Rabi model: bounds on ⟨σz⟩

A doublet (σz = ±1, σ₊ = σ₋† = |↑⟩⟨↓|) couples to an untruncated oscillator a. In units of a's quantum,
H = a†a + 0.25σz + 0.4(a + a†)(σ₊ + σ₋).
Enclose ⟨σz⟩ in the lowest of the states that H connects to |0,↑⟩ (no quanta).

Bounds are rounded outwards (lower ones down, upper ones up), and pivots are rounded down. Widths come from the printed numbers.

aσ₋ annihilates |0,↑⟩, and a†σ₋ and a†σ₊ alternately generate |0,↑⟩, |1,↓⟩, |2,↑⟩, |3,↓⟩, |4,↑⟩, …. In this chain d(n) = ⟨n|H|n⟩ and β(n) = ⟨n−1|H|n⟩², counting sites from 0.
|2j,↑⟩: d(2j) = 2j + 0.25, β(2j) = 0.16(2j).
|2j+1,↓⟩: d(2j+1) = (2j+1) − 0.25 = 2j + 0.75, β(2j+1) = 0.16(2j+1).
Thus d = 0.25, 0.75, 2.25, 2.75, 4.25, 4.75, 6.25, 6.75, … and β = 0, 0.16, 0.32, 0.48, 0.64, 0.8, 0.96, 1.12, ….

The lowest state is a trial state for H + εσz, whose lowest level therefore obeys E(ε) ≤ E(0) + ε⟨σz⟩. So E(0) is needed from above, and E(±ε) from below. The state ψ = (100, −66, 18, −5, 1) has Σψ² = 14706 and Σdψ² = 2500 + 3267 + 729 + 68.75 + 4.25 = 6569, and the links subtract 2(6600√0.16 + 1188√0.32 + 90√0.48 + 5√0.64) ≥ 6756.7, so ⟨H⟩ ≤ (6569 − 6756.7)/14706 ≤ −0.0127. Its own value of σz, (10000 − 4356 + 324 − 25 + 1)/14706 ≈ 0.404, is no bound.

For ε = 0.05, d(2j) = 2j + 0.3 and d(2j+1) = 2j + 0.7. For any weight q > 0, a link can lower the energy by at most qψ(n)² + (β/q)ψ(n−1)², by a completed square. So H ≥ diag R, with R(n) = d(n) − q(n) − β(n+1)/q(n+1) and q(0) = 0. The weights q(2j) = 0.8(2j) and q(2j+1) = 0.8(2j+1) give
R(2j) = 2j + 0.3 − 0.8(2j) − 0.2 = 0.4j + 0.1,
R(2j+1) = 2j + 0.7 − 0.8(2j+1) − 0.2 = 0.4j − 0.3.
Beyond site 4, R(n) ≥ R(5) = 0.5 ≥ x = 0.0051, so there the pivots of H − x, eliminated inwards by p(n) = d(n) − x − β(n+1)/p(n+1), are at least q(n). From q(5) = 4, rounding down:
p(4): 4.2949 − 0.8/4 → 4.0949
p(3): 2.6949 − 0.64/4.0949 → 2.5386
p(2): 2.2949 − 0.48/2.5386 → 2.1058
p(1): 0.6949 − 0.32/2.1058 → 0.5429
p(0): 0.2949 − 0.16/0.5429 → 0.0001
All are positive, so E(0.05) ≥ 0.0051.

For ε = −0.05, d(2j) = 2j + 0.2 and d(2j+1) = 2j + 0.8. The same q gives R(2j) = 0.4j and R(2j+1) = 0.4j − 0.2. Beyond site 4, R(n) ≥ R(5) = 0.6 ≥ x = −0.0355, and from q(5) = 4:
p(4): 4.2355 − 0.8/4 → 4.0355
p(3): 2.8355 − 0.64/4.0355 → 2.6769
p(2): 2.2355 − 0.48/2.6769 → 2.0561
p(1): 0.8355 − 0.32/2.0561 → 0.6798
p(0): 0.2355 − 0.16/0.6798 → 0.0001
So E(−0.05) ≥ −0.0355.

Hence ⟨σz⟩ ≥ (0.0051 + 0.0127)/0.05 = 0.356 and ⟨σz⟩ ≤ (−0.0127 + 0.0355)/0.05 = 0.456. With more digits in the energies:
last site kept | ε | lower | upper | width/range of σz
2 | ±0.1 | 0.27 | 0.54 | 0.14
2 | ±0.01 | −0.01 | 0.83 | 0.42
2 | ±0.001 | −3.62 | 4.44 | 4.0
4 | ±0.1 | 0.30 | 0.50 | 0.10
4 | ±0.01 | 0.397 | 0.419 | 0.011
4 | ±0.001 | 0.395 | 0.421 | 0.013
7 | ±0.1 | 0.30 | 0.50 | 0.10
7 | ±0.01 | 0.398 | 0.418 | 0.010
7 | ±0.001 | 0.4071 | 0.4090 | 9.5e-4

The curvature −E″(0) ≈ 1.8 adds about 1.8|ε| to the width at small ε, while errors in the energies are divided by |ε|. From the row with last site 7 and ε = ±0.001, 0.4071 ≤ ⟨σz⟩ ≤ 0.4090.